Free energy of the spin-½ Heisenberg model on the ruby lattice with two types of bond at T = 4

The infinite ruby lattice has sites A to F in each cell (x,y). With a bare letter meaning cell 0, the bonds of type 1 are the translates of A–B, A–C, A–D(−1,0), A–E(0,−1), B–C, B–D, B–F(0,−1), C–E and C–F(−1,0); those of type 2 are the translates of D–E, D–F and E–F. Each site has Pauli matrices σ = (X, Y, Z), and H is the sum of σᵢ·σⱼ over bonds of type 1 and −(1/2) σᵢ·σⱼ over bonds of type 2. Bound f = −T ln tr e^(−H/T) per site.

Bounds are rounded outwards (lower ones down, upper ones up). Gaps and their scale Δ come from the printed numbers, and Δ is rounded up.

Cover the lattice with copies of a tile of N sites. The product of their Gibbs states gives Nf ≤ −T ln tr e^(−H_tile/T) + ⟨cut bonds⟩ (Gibbs–Bogoliubov). For a lower bound, put bonds related by H's symmetries in one class, and divide each coupling in the tile by the share of its class that the tiles keep. H is then the mean of that tiling's symmetric images, and as f is concave in H, Nf is at least the scaled tile's free energy.

The tile 1 = F(−1,0), 2 = A, 3 = B, 4 = C, 5 = D, 6 = E has the trace 3e^(2.16) + e^(1.80) + e^(1.54) + 3e^(1.36) + 5e^(1.16) + … ≈ 113.11, and the cut bonds average zero, so f ≤ −3.1522. Scaling 1–4, 3–5, 4–6 by 2 and 5–6 by 3 makes the trace 3e^(3.86) + e^(3.32) + e^(2.46) + 3e^(2.19) + 5e^(1.95) + … ≈ 303.2, so f ≥ −3.8096.

These are the bounds from the tiles found to keep the most squared coupling, with times that leave out that search.
N | bonds kept | f ≥ | f ≤ | time
6 | 7 of 12 | −3.8096 | −3.1522 | 0.03 s
12 | 17 of 24 | −3.6636 | −3.1965 | 3 s

Now order the sites by y, then x, then letter. Give each a shield, a few earlier sites, and let h be its bonds to earlier sites. By strong subadditivity, f is at least the mean over sites of ⟨h⟩ − T[S(site and shield) − S(shield)]. Each term alone is at least −T ln λmax(R), where R is e^(−h/T) traced over the site.
A has the earlier neighbours D(−1,0), E(0,−1), and R has eigenvalues 2.000, 2.621 (×3). Its shield then grows by F(−1,0), F(0,−1), E(1,−1).
B has the earlier neighbours A, F(0,−1), and R has eigenvalues 2.000, 2.621 (×3). Its shield then grows by F(−1,0), E(1,−1), F(1,−1).
C has the earlier neighbours B, A, F(−1,0), and R has eigenvalues 2.227 (×4), 3.208 (×4). Its shield then grows by E(1,−1), F(1,−1).
D has the earlier neighbour B, and R = 2.227. Its shield then grows by E(1,−1), C, F(1,−1), E(2,−1).
E has the earlier neighbours D, C, and R has eigenvalues 2.205 (×3), 2.476. Its shield then grows by F(−1,0), F(1,−1), E(1,−1).
F has the earlier neighbours E, D, and R has eigenvalues 2.000, 2.116 (×3). Its shield then grows by F(1,−1), E(1,−1), E(2,−1).
So −(2/3) ln(2.621 × 2.621 × 3.208 × 2.227 × 2.476 × 2.116) gives f ≥ −3.70. The Markov entropy decomposition instead minimizes that mean over density matrices that agree wherever their images under H's symmetries overlap, with shields grown to k sites. Its gap to the best tiling's f ≤ −3.1965 is given relative to Δ = 0.620, the most that the best lower bound lets f lie below −T ln 2.
k | unknown averages | f ≥ | gap/Δ | time
1 | 10 | −3.4784 | 45% | 0.3 s
2 | 11 | −3.4448 | 40% | 0.2 s
3 | 31 | −3.4011 | 33% | 0.3 s
4 | 111 | −3.3926 | 32% | 0.8 s
5 | 468 | −3.3922 | 32% | 3 s

These are some uncertified averages in the density matrices that attain those bounds, with a dash where none of them holds the sites.
average | k = 1 | k = 2 | k = 5
⟨XX⟩ on A, B | −0.221 | −0.219 | −0.198
⟨XX⟩ on A, D(−1,0) | −0.322 | −0.304 | −0.277
⟨XX⟩ on D, E | 0.095 | 0.097 | 0.101
⟨ZZ⟩ on D(−1,0), E(0,−1) | 0.333 | 0.118 | 0.059
⟨ZZ⟩ on A, F(0,−1) | 0.110 | 0.108 | 0.013
⟨ZZ⟩ on B, F(−1,0) | 0.259 | 0.261 | 0.048
⟨ZZ⟩ on B, E(1,−1) | – | −0.294 | −0.026

For comparison, the high-temperature series −T ln 2 − (39/16)T⁻¹ − T⁻² + (729/128)T⁻³ is no bound. It is set beside the bounds on f here.
T | k = 4 ≥ | tiles ≤ | series
16 | −11.246 | −11.201 | −11.245
8 | −5.859 | −5.766 | −5.854
4 | −3.393 | −3.196 | −3.355
2 | −2.509 | −2.112 | −2.143
1 | −2.371 | −1.738 | 1.565